Counting the bound states of a well between two plateaus

(a) A particle on the line has H = −d²/dx² + V with V = 2 tanh⁴x + 8 tanh²x + 4 tanh x (ħ²/2m = 1). How many levels E₀ < E₁ < … lie below the continuum? Also enclose the highest of them.
(b) As in (a), with V = 2 tanh⁴x + 8 tanh²x + 9 tanh x.

Bounds are rounded outwards (lower ones down, upper ones up). Gaps and percentages come from the rounded numbers as printed.

(a) Put t = tanh x ∈ (−1, 1), so that t′ = 1 − t² and V = 2t⁴ + 8t² + 4t, which tends to 6 on the left and 14 on the right. The continuum starts at 6, which is also the min–max value of any level that doesn't exist.

The Rosen–Morse potential V₀ = 12t² + 3t has levels eₙ = 12 − (3 − n)² − (9/4)/(3 − n)² while 3 − n > √6/2, and a continuum from 9. Since
  V − V₀ + 3 = 2t⁴ − 4t² + t + 3 = (t + 1)[2(t + 1)(1 − t)² + 1] ≥ 0
min–max gives E₂ ≥ 9 − 3 = 6. So there are at most two levels.

Take φ = e^(−x) (sech x)^(5/3) and the orthogonal χ = (t + 3/5)φ. Matrix elements are taken as (g, Hh) = ∫(g′h′ + Vgh). Averaging over the normalized φ², (n + 10/3)⟨tⁿ⁺¹⟩ = n⟨tⁿ⁻¹⟩ − 2⟨tⁿ⟩, so ⟨t⟩ = −3/5, ⟨t²⟩ = 33/65, ⟨t³⟩ = −27/65, ⟨t⁴⟩ = 459/1235, ⟨t⁵⟩ = −81/247 and ⟨t⁶⟩ = 1863/6175. Then
  (φ, Hφ) = ⟨2t⁴ + 97t²/9 + 22t/3 + 1⟩ = 918/1235 + 1067/195 − 22/5 + 1 = 2086/741
  (φ, Hχ) = ⟨2t⁵ + 6t⁴/5 + 112t³/9 + 74t²/5 + 56t/15 − 2/5⟩ = −162/247 + 2754/6175 − 336/65 + 2442/325 − 56/25 − 2/5 = −48/95
  (χ, Hχ) = ⟨2t⁶ + 12t⁵/5 + 3562t⁴/225 + 364t³/15 + 716t²/75 − 4t/25 + 4/25⟩ = 3726/6175 − 972/1235 + 13974/2375 − 252/25 + 7876/1625 + 12/125 + 4/25 = 4464/6175
  ‖χ‖² = ⟨t² + 6t/5 + 9/25⟩ = 33/65 − 18/25 + 9/25 = 48/325
The Ritz values solve (E − 2086/741)(E − 93/19) = 624/361, so E₀ ≤ 5713/1482 − √((1541/1482)² + 624/361) < 2.179 and E₁ ≤ 5713/1482 + √((1541/1482)² + 624/361) < 5.532. That is below 6, so the count is exactly two.

The Rosen–Morse potential V₀ = 266t²/25 + 98t/25 has levels eₙ = 266/25 − (14/5 − n)² − (2401/625)/(14/5 − n)² while 14/5 − n > 7/5, and a continuum from 168/25. Since
  V − V₀ + 19/20 = 2t⁴ − 66t²/25 + 2t/25 + 19/20 = 2(t² − 2/3)² + (2/75)(t + 3/2)² + 1/900 ≥ 0
min–max gives E₁ ≥ 12584/2025 − 19/20 = 42641/8100.

So 5.264 ≤ E₁ ≤ 5.532, a gap of 55% of its binding energy (0.485). Numerically (uncertified) E₁ ≈ 5.5149. On the same scale the lower bound misses it by 52%, and the upper by 3.5%.

(b) Put t = tanh x ∈ (−1, 1), so that t′ = 1 − t² and V = 2t⁴ + 8t² + 9t, which tends to 1 on the left and 19 on the right. The continuum starts at 1, which is also the min–max value of any level that doesn't exist.

The Rosen–Morse potential V₀ = 12t² + 9t has levels eₙ = 12 − (3 − n)² − (81/4)/(3 − n)² while 3 − n > 3√2/2, and a continuum from 3. Since
  V − V₀ + 2 = 2t⁴ − 4t² + 2 = 2(1 − t²)² ≥ 0
min–max gives E₁ ≥ 3 − 2 = 1. So there is at most one level.

Take ψ = φ = e^(−7x/4) (sech x)^(11/4), so that ψ′/φ = −11t/4 − 7/4. Averaging over the normalized φ², (n + 11/2)⟨tⁿ⁺¹⟩ = n⟨tⁿ⁻¹⟩ − (7/2)⟨tⁿ⟩, so ⟨t⟩ = −7/11, ⟨t²⟩ = 71/143 and ⟨t⁴⟩ = 4139/12155. Then
  kinetic = ⟨121t²/16 + 77t/8 + 49/16⟩ = 781/208 − 49/8 + 49/16 = 9/13
  potential = ⟨2t⁴ + 8t² + 9t⟩ = 8278/12155 + 568/143 − 63/11 = −1187/1105
and E₀ ≤ 9/13 − 1187/1105 = −422/1105 < −0.3819. That is below 1, so the count is exactly one.

For real W(x), integrating ‖ψ′ + Wψ‖² by parts gives H = A†A + U, with A = d/dx + W and U = V + W′ − W². As A†A ≥ 0, E₀ ≥ inf U, and a number lies under U if the difference can be written with no negative term. With W = bt + a, U = 2t⁴ + (−b² − b + 8)t² + (9 − 2ab)t + b − a², and inf U is largest near a = 1.67 and b = 2.69. For W = 8t/3 + 5/3,
  W′ = 8/3 − 8t²/3 and W² = 64t²/9 + 80t/9 + 25/9
  U = 2t⁴ − 16t²/9 + t/9 − 1/9
  U + 50/81 = 2t⁴ − 16t²/9 + t/9 + 41/81 = 2(t + 2/3)²(t − 2/3)² + (1/9)(t + 1) ≥ 0
so E₀ ≥ −50/81 > −0.6173.

So −0.6173 ≤ E₀ ≤ −0.3819, a gap of 17% of its binding energy (1.39). Numerically (uncertified) E₀ ≈ −0.38860. On the same scale the lower bound misses it by 16%, and the upper by 0.48%.